Chiral XY chain in the potential 0.3(1 − cos x) + 0.2(1 − cos 2x)

An infinite classical chain has planar spins at angles xᵢ, and H = Σ [W(xᵢ₊₁ − xᵢ) + V(xᵢ)], with W(d) = 1 − cos(d − a) and V(x) = 0.3(1 − cos x) + 0.2(1 − cos 2x). Bound the least energy per site, E₀, over all configurations and mean twists, for a = 50°, 70°, 95°, 120°, 140° and 175°.

Bounds are rounded outwards (lower ones down, upper ones up). Gaps come from the printed bounds.

Give the link from x to y the energy W(y − x) + (V(x) + V(y))/2 + u(y) − u(x). For any bounded u the last two terms telescope, so the cheapest link bounds E₀ from below. The symmetry (x, y) → (−y, −x) allows an odd u, so take u = Σ bₘ sin mx, with m = 1 to n. A linear program chooses the bₘ, and interval arithmetic on a refined grid, with a bound on the curvature between its points, proves each minimum. By periodicity only |y − x − a| ≤ π matters.

For a = 50°, the trial state, from a search of periodic ones, has every x = 0°. It gives E₀ ≤ 0.35722, while states with mean steps of 51.4° and 60° lie 23% and 31% higher (such comparisons use unrounded energies, and omit rivals with periods over 7 sites, which can lie closer or slightly lower). With u = 0 a cheapest link runs from about −20° to 20°, and changes sin x by 0.68, which a chain cannot do on average. Percentages are relative to the upper bound.

n | bₘ | lower bound | gap
0 | – | 0.0800 | 78%
1 | 0.39 | 0.2830 | 21%
2 | 0.449, 0.113 | 0.35276 | 1.2%
3 | 0.4870, 0.1153, 0.0150 | 0.35710 | 0.034%

For a = 70°, the trial state has 16 relaxed values of x (not listed) and repeats 1080° further on, a mean step of 67.5°. It gives E₀ ≤ 0.46518, while states with mean steps of 72° and 60° lie 0.041% and 0.84% higher. With u = 0 a cheapest link runs from about −28° to 28°, and changes sin x by 0.94.

n | bₘ | lower bound | gap
0 | – | 0.152 | 67%
1 | 0.26 | 0.3733 | 20%
2 | 0.260, 0.044 | 0.4332 | 6.9%
3 | 0.2379, 0.0474, 0.0191 | 0.45548 | 2.1%
5 | not listed | 0.46291 | 0.49%
8 | not listed | 0.46361 | 0.34%

For a = 95°, the trial state takes x = 34.4°, 135°, 225°, 325.6° and repeats 360° further on, a mean step of 90°. It gives E₀ ≤ 0.47516, while states with mean steps of 102.9° and 72° lie 2.3% and 14% higher. With u = 0 a cheapest link runs from about −39° to 39°, and changes sin x by 1.3.

n | bₘ | lower bound | gap
0 | – | 0.268 | 44%
1 | 0.152 | 0.4536 | 4.5%
2 | 0.1634, −0.0059 | 0.4557 | 4.1%
3 | 0.1438, −0.0051, 0.0202 | 0.47252 | 0.56%
5 | not listed | 0.47389 | 0.27%
8 | not listed | 0.47501 | 0.032%

For a = 120°, the trial state takes x = 47.9°, 180°, 312.1° and repeats 360° further on, a mean step of 120°. It gives E₀ ≤ 0.45683, while states with mean steps of 102.9° and 144° lie 14% and 19% higher. With u = 0 a cheapest link runs from about 10° to 135°, and changes sin x by 0.53.

n | bₘ | lower bound | gap
0 | – | 0.3681 | 19%
1 | 0.07 | 0.3864 | 15%
2 | 0.1109, −0.0577 | 0.45663 | 0.044%

For a = 140°, the trial state takes x = 0°, 157.3°, 304.7°, 415.3°, 562.7° and repeats 720° further on, a mean step of 144°. It gives E₀ ≤ 0.46156, while states with mean steps of 154.3° and 120° lie 2.9% and 11% higher. With u = 0 a cheapest link runs from about 10° to 155°, and changes sin x by 0.25.

n | bₘ | lower bound | gap
0 | – | 0.333 | 28%
1 | 0.05 | 0.339 | 27%
2 | 0.082, −0.119 | 0.4386 | 5.0%
3 | 0.0796, −0.1104, −0.0151 | 0.4451 | 3.6%
5 | not listed | 0.46137 | 0.041%

For a = 175°, the trial state takes x = 180°, 360° and repeats 360° further on, a mean step of 180°. It gives E₀ ≤ 0.30381, while states with mean steps of 154.3° and 144° lie 65% and 93% higher. With u = 0 a cheapest link runs from about 1° to 177°. A step is skipped if the linear program's unrounded optimum gains under 0.1% on the step before.

n | bₘ | lower bound | gap
0 | – | 0.30055 | 1.1%
1 | – | gains under 0.1% | –
2 | 0, −0.04 | 0.30378 | 0.0099%

The lower bounds took 6 s.